Finite-size gap criteria for a 5-state chain with a matrix-product ground state

On an infinite chain with the states |0⟩, |1⟩, |2⟩, |3⟩, |4⟩, Ω has amplitudes ⋯A(s₁)A(s₂)⋯, where
A(0) = [[1,0,0], [0,0,0], [0,0,2]]
A(1) = [[0,0,1], [0,0,0], [0,1,0]]
A(2) = [[0,2,0], [0,0,−2], [2,0,0]]
A(3) = [[0,0,0], [0,0,0], [1,0,0]]
A(4) = [[0,0,1], [0,0,0], [0,−3,0]]
In H = Σhᵢ, each h projects 2 adjacent sites on the kernel of their density matrix in Ω. Bound the bulk gap Δ.

All bounds are rounded outwards (lower ones down, upper ones up). The percentage width comes from the printed bounds, as does the percentage after “at least”, which is rounded down.

The entries of A(s₁)A(s₂) give the 2-site states that occur in Ω:
(1,1): |00⟩ + 2|12⟩ + |13⟩ + 2|42⟩ + |43⟩
(1,2): 2|02⟩ + |11⟩ − 3|14⟩ + |41⟩ − 3|44⟩
(1,3): |01⟩ + |04⟩ + 2|10⟩ − 4|22⟩ + 2|40⟩
(2,1): −4|22⟩ − 2|23⟩
(2,2): −2|21⟩ + 6|24⟩
(2,3): −4|20⟩
(3,1): 4|02⟩ + 2|03⟩ + 2|20⟩ + |30⟩
(3,2): 2|01⟩ − 6|04⟩ + 4|22⟩ + 2|32⟩
(3,3): 4|00⟩ − 2|12⟩ + 2|21⟩ + 2|24⟩ + |31⟩ + |34⟩ + 6|42⟩
They span 9 of 25 dimensions. Products of length 2 span all 3×3 matrices and 3 sites have exactly 9 zero-energy states. So on any longer stretch those differ only by their end indices, and Ω is the infinite chain's only one. The range of h is the orthogonal complement, spanned by these vectors:
|33⟩
|13⟩ − |43⟩; |31⟩ − |34⟩; |00⟩ + |13⟩ + |31⟩ + |34⟩ − |42⟩; |12⟩ − |13⟩ + |31⟩ + |34⟩ − |43⟩; 2|00⟩ − |31⟩ − |34⟩ − |42⟩; |12⟩ + 3|21⟩ + |24⟩ − |42⟩
|10⟩ − |40⟩; |01⟩ + |04⟩ − |10⟩ + 2|32⟩; |01⟩ + |04⟩ + |10⟩ + |22⟩ − 2|23⟩; 2|01⟩ − |10⟩ − 2|32⟩
|11⟩ − |41⟩; |14⟩ − |44⟩; |03⟩ − 2|30⟩; 2|11⟩ + |14⟩ + |41⟩; |02⟩ − 2|03⟩ + |11⟩ + |14⟩

H² is H plus anticommutators, and only those of overlapping terms can be negative. Projectors obey {h₁,h₂} ≥ −c(h₁ + h₂), where c² is the largest eigenvalue x < 1 of h₁h₂. Its distinct blocks with such an x above 0:
On the 40 states connected to |000⟩ h₁ and h₂ have ranks 25 and 25; x = 0.813
On the 42 states connected to |001⟩ h₁ and h₂ have ranks 27 and 27; x = 0.820
On the 42 states connected to |002⟩ h₁ and h₂ have ranks 27 and 27; x = 0.793
So c ≤ 0.906: H² ≥ (1 − 2c)H has coefficient −0.812 and fails.

Finite-size criteria. Let εₘ be the least nonzero level of m consecutive terms. Here ε₃ ≥ 0.0686, so for weights wⱼ the translates of (Σwⱼhⱼ)² sum to at least ε₃(Σwⱼ)²H/3, by Cauchy–Schwarz. That sum counts the products of terms n apart with weight qₙ = Σwⱼwⱼ₊ₙ. Compared with q₁H², it lacks only products of commuting terms, which are ≥ 0, and h² = h bounds its excess.
Knabe's flat weights: w = (1, 1, 1), q = (3, 2, 1), so 2H² + H ≥ (3²/3)·0.0686H, which is empty unless ε₃ > 1/3.
Gosset and Mozgunov's j(m + 1 − j): w = (3, 4, 3), q = (34, 24, 9), so 24H² + 10H ≥ (10²/3)·0.0686H, which is empty unless ε₃ > 3/10.

The transfer map E(X) = ΣA(s)XA(s)ᵀ is [[1,4,2], [0,0,4], [5,10,4]] on X₁₁,X₂₂,X₃₃ and [[0,−4,0], [0,0,−4], [4,−2,2]] on X₁₂,X₂₃,X₃₁ (likewise transposed). From (x + 4)(x + 1)(x − 10)(x³ − 2x² − 8x − 64)² = 0 its top eigenvalue is λ = 10, with left eigenvector L = diag(5, 11, 9) and right R = diag(2, 2, 5). The next in modulus is 5.53, so the correlation length is 1.69.

One site has density matrix [[190,0,0,0,0], [0,43,0,0,−29], [0,0,332,36,0], [0,0,36,18,0], [0,−29,0,0,187]]/770. A single mode Σₓe^(ikx)(Oₓ − ⟨O⟩)Ω is orthogonal to Ω, so Δ is at most its energy f/S, where f and S are the Fourier sums over all x of ⟨O₀†HOₓ⟩ and of the connected Cₓ = ⟨O₀†Oₓ⟩. Cₓ and S come from unrounded values. The 9 best distinct bounds from the |s⟩⟨t|, with k the best multiple of π/2 or π/3 for each O:
O | ⟨O⟩ | C₀, C₁, C₂ | f | k | S | Δ ≤
|0⟩⟨1| | 0 | 43/770, 1/154, −31/3850 | 0.03293 + 0.01301 cos k | π/2 | 0.07140 | 0.462
|0⟩⟨4| | 0 | 17/70, 1/154, 113/3850 | 0.138 − 0.000380 cos k | 0 | 0.348 | 0.396
|2⟩⟨0| | 0 | 19/77, 36/1925, 316/9625 | 0.0542 + 0.000295 cos k | 0 | 0.434 | 0.126
|2⟩⟨1| | 0 | 43/770, −9/385, −4/1925 | 0.01712 − (60/9163) cos k | 2π/3 | 0.08900 | 0.230
|2⟩⟨2| | 166/385 | 0.245, −0.0508, 0.0265 | 0.1748 − 0.01969 cos k | π | 842/1925 | 0.445
|2⟩⟨4| | 0 | 17/70, 27/385, 12/1925 | 0.0811 + (180/9163) cos k | 0 | 0.463 | 0.218
|4⟩⟨0| | 0 | 19/77, 1/154, 113/3850 | 0.1768 − 0.0002080 cos k | 0 | 0.3521 | 0.502
|4⟩⟨1| | −29/770 | 0.0544, −0.00531, 0.00706 | 0.0379 + 0.00399 cos k | π | 0.0904 | 0.376
|4⟩⟨4| | 17/70 | 901/4900, −0.0473, 0.0231 | 0.1324 − 0.01269 cos k | π | 0.3569 | 0.407
Optimizing a plane wave of one tensor B that replaces the A's on 1, 2, 3 sites (36, 180, 900 parameters, 6 s) gives Δ ≤ 0.0439, 0.0413, 0.0410 at k = 0.

The lower bounds from each length follow, but no length makes a finite-size criterion positive. A semidefinite program also finds a γ for which H² − γH splits into positive m-term pieces and positive distant products, so Δ ≥ γ.
m | largest matrix | εₘ ≥ | unknowns in the program | γ | seconds
2 | 42 | 0.0945 | 47 | fails (≈ −0.47) | 0.05
3 | 209 | 0.0686 | 2264 | 0.0213 | 5

So 0.0213 ≤ Δ ≤ 0.0410, a width of 48% of the upper bound. The level ε₃ exceeds Δ by at least 67%.